Weighted cluster bounds for the pair-hopping model on the two-leg ladder at n = 3/4

Spin-½ electrons move on an infinite one-dimensional lattice with sites A and B in each cell. Each cell's bonds, with the far end's cell offset in brackets, are of two types:
  α (legs): A–A(1), B–B(1)
  β (rungs): A–B
Each site has three bonds.

  H = Σ_bonds [−t T_ij − W P_ij] + Σ_sites U d_i,

with T_ij = Σ_σ (c†_iσ c_jσ + h.c.), n_i = n_i↑ + n_i↓, d_i = n_i↑ n_i↓ and P_ij = c†_i↑ c†_i↓ c_j↓ c_j↑ + h.c. Here t = 1, W = 2 and U = 4. There are n = 3/4 electrons per site, or 3/2 per cell, and e is the ground-state energy per site. How well do clusters of 2 to 8 sites bound e from below?

Bounds are rounded outwards (lower ones down, upper ones up), and levels are rounded down unless marked “about”. Unless stated otherwise, gaps and percentages come from the printed numbers.

Single bonds. Sharing each site's terms equally among its bonds writes H − μ Σ n_i, with μ = −3.5, as a sum of two-site operators h.
  α, 2 per cell: h = −T_12 − 2 P_12 + (4/3)(d_1 + d_2) + (7/6)(n_1 + n_2). Its covalent and even ionic singlets form [[7/3, −2], [−2, 5/3]]. With N = 0 to 4 electrons the lowest levels are 0, 1/6, 2 − (1/3)√37 ≥ −0.0276, 23/6 and 22/3.
  β, 1 per cell: the same h as α.
A cell has ⟨Σ n_i⟩ = 1.5, so e ≥ [2 × (−0.0276) − 0.0276 − 3.5 × 1.5]/2 = −2.6664.

Upper bounds come from trial states. Uncorrelated sites, filled at random so as to minimize just the on-site terms, have energy 0. A BCS state (on-site pair amplitudes up to 0.08) gives e ≤ −1.1072. Matrix-product states of bond dimension 16, 40 and 100 give e ≤ −1.0750, −1.1447 and −1.1726. A gap is the distance from a lower bound to −1.1726, relative to the energy 1.1726 gained over the uncorrelated sites.

Anderson's clusters. Averaging a ground state over the lattice's symmetries keeps its energy and gives equivalent terms equal means. All sites are equivalent. So if a cluster operator h has the same total coefficient, for each type of term, as one cell of H − μ Σ n_i, then 2e − 1.5μ = ⟨h⟩, which is at least the lowest level λ of h over all sectors of particle number and Sᶻ. Each bound has its own best μ, and a cluster's means refer to a mixture of the lowest states of h with the right density. The table gives the lower bound on e when each total is shared equally, and when the shares are optimized. Sites are named by position, so B1 is site B of cell 1.
row | sites | shape | bonds | largest sector | equal weights | optimized | gap | seconds
(a) | A0 B0 A1 | path | 1α 1β | 9 | −2.6109 | −2.2997 | 96% | <0.1
(b) | A0 B0 A1 B1 | 4-ring | 2α 2β | 36 | −1.8461 | −1.8461 | 57% | <0.1
(c) | A0 A1 B1 A2 | star | 2α 1β | 36 | −1.8282 | −1.6686 | 42% | 0.1
(d) | A0 B0 A1 B1 A2 | 4-ring, one dangling site | 3α 2β | 100 | −1.7009 | −1.5403 | 31% | 0.3
(e) | A0 B0 A1 B1 A2 B2 | two 4-rings | 4α 3β | 400 | −1.4911 | −1.4146 | 21% | 0.3
(f) | A0 B0 A1 B1 A2 B2 A3 | two 4-rings, one dangling site | 5α 3β | 1225 | −1.4736 | −1.3579 | 16% | 2
(g) | A0 B0 A1 B1 A2 B2 A3 B3 | three 4-rings | 6α 4β | 4900 | −1.4698 | −1.3510 | 15% | 4
Optimized, (e) with 6 sites beats every equal-weight row. At equal size, optimized (c) beats (b) despite having fewer bonds.

Number the sites as listed, from 1. Row (a) has bonds α 13, β 12. Its optimized weights, at μ = −0.29, round to
  h = −2 T_13 − T_12 − 4 P_13 − 2 P_12 + 3.93 d_1 + 0.7 d_2 + 3.37 d_3 + 1.16 n_1 − 0.69 n_2 + 0.11 n_3.
With 0, 1, 2, … electrons the lowest levels are about 0.00, −1.81, −4.164, −4.165, −3.97, 2.61, 9.16. The proved minimum gives e ≥ [−4.1649 − 0.29 × 1.5]/2 ≥ −2.3000. A separate certificate, not shown, has less rounded coefficients, and its own minimum over all particle numbers gives −2.2997.

Row (d) has bonds α 13 24 35, β 12 34. Its optimized weights, at μ = 0.08, round to
  h = −0.89 T_13 − 0.3 T_24 − 0.81 T_35 − 0.3 T_12 − 0.7 T_34 − 1.84 P_13 − 0.19 P_24 − 1.97 P_35 − 0.57 P_12 − 1.43 P_34 + 2.02 d_1 + 0.27 d_2 + 3.36 d_3 + 0.9 d_4 + 1.45 d_5 − 0.57 n_1 + 0.27 n_2 + 0.31 n_3 − 0.16 n_4 − 0.01 n_5.
The levels are about 0.00, −1.49, −3.154, −3.203, −3.201, −3.04, −2.44, −1.50, −0.31, 3.36, 7.68. The proved minimum gives e ≥ [−3.2027 + 0.08 × 1.5]/2 ≥ −1.5414. A separate certificate with less rounded coefficients gives −1.5403.

Row (e) has bonds α 13 24 35 46, β 12 34 56. Its optimized weights, at μ = −0.14, round to
  h = −2(T_13 + T_24 + T_35 + T_46)/4 − 0.5(T_12 + T_56)/2 − 0.5 T_34 − 4(P_13 + P_24 + P_35 + P_46)/4 − 0.58(P_12 + P_56)/2 − 1.42 P_34 + 3.99(d_1 + d_2 + d_5 + d_6)/4 + 4.01(d_3 + d_4)/2 − 0.2(n_1 + n_2 + n_5 + n_6)/4 + 0.48(n_3 + n_4)/2.
The levels are about 0.00, −0.99, −2.16, −2.37, −2.618, −2.620, −2.50, −1.65, −0.69, 0.96, 2.49, 5.54, 8.56. The proved minimum gives e ≥ [−2.6198 − 0.14 × 1.5]/2 = −1.4149. A separate certificate with less rounded coefficients gives −1.4146.

Row (g) has bonds α 13 24 35 46 57 68, β 12 34 56 78. In its certificate, at μ = 0, h is the sum over rows of the coefficient times the average of the operators.
operators | equal share | mean at equal shares (uncertified) | optimized coefficient, rounded
T_ij on α bonds, total −2:
  T_13, T_24, T_57, T_68 | 2/3 | 1.31 | −0.96
  T_35, T_46 | 1/3 | 1.10 | −1.04
T_ij on β bonds, total −1:
  T_12, T_78 | 1/2 | 0.80 | −0.2
  T_34, T_56 | 1/2 | 0.22 | −0.8
d_i, total 8:
  d_1, d_2, d_7, d_8 | 1/2 | 0.12 | 1.71
  d_3, d_4, d_5, d_6 | 1/2 | 0.18 | 6.29
P_ij on α bonds, total −4:
  P_13, P_24, P_57, P_68 | 2/3 | 0.24 | −2.21
  P_35, P_46 | 1/3 | 0.21 | −1.79
P_ij on β bonds, total −2:
  P_12, P_78 | 1/2 | 0.13 | −0.25
  P_34, P_56 | 1/2 | 0.08 | −1.75
n_i, total 0:
  n_1, n_2, n_7, n_8 | 1/2 | 0.69 | −0.05
  n_3, n_4, n_5, n_6 | 1/2 | 0.81 | 0.05
The levels are about 0.00, −0.97, −2.05, −2.26, −2.52, −2.57, −2.702, −2.54, −2.38, −2.02, −1.65, −0.88, −0.15, 1.38, 2.86, 5.47, 8.00. The proved minimum gives e ≥ −2.7020/2 = −1.3510. Equal weights let ⟨T_12⟩ exceed ⟨T_34⟩ by 0.58, and the optimum brings both to about 0.51.

Reweighting (g) gains 0.1188, or 40% of its gap at equal weights. By the unrounded bounds of separate runs, reweighting only T_ij gives 52% of that gain, only d_i gives 10%, only n_i gives 9% and only P_ij gives 6%. Reweighting all but T_ij gives 48%, all but d_i gives 77%, all but n_i gives over 99% and all but P_ij gives 86%.

The gap 0.1784 of (g) splits among the terms of H by the difference of their uncertified means:
term | coefficient per site | mean in the bound | in the best trial state | part of the gap
T_ij on α bonds | −1 | 1.1654 | 0.9455 | 0.2199
T_ij on β bonds | −0.5 | 0.5057 | 0.6853 | −0.0898
d_i | 4 | 0.1367 | 0.1341 | −0.0104
P_ij on α bonds | −2 | 0.1922 | 0.1488 | 0.0868
P_ij on β bonds | −1 | 0.0952 | 0.1234 | −0.0282
These approximate parts add up to 0.1783.

Result: −1.3510 ≤ e ≤ −1.1726, a gap of 15%. The lower bound comes from row (g), as worked above. The best mean-field energy found, −1.1072, is too high by 0.0654 to 0.2438.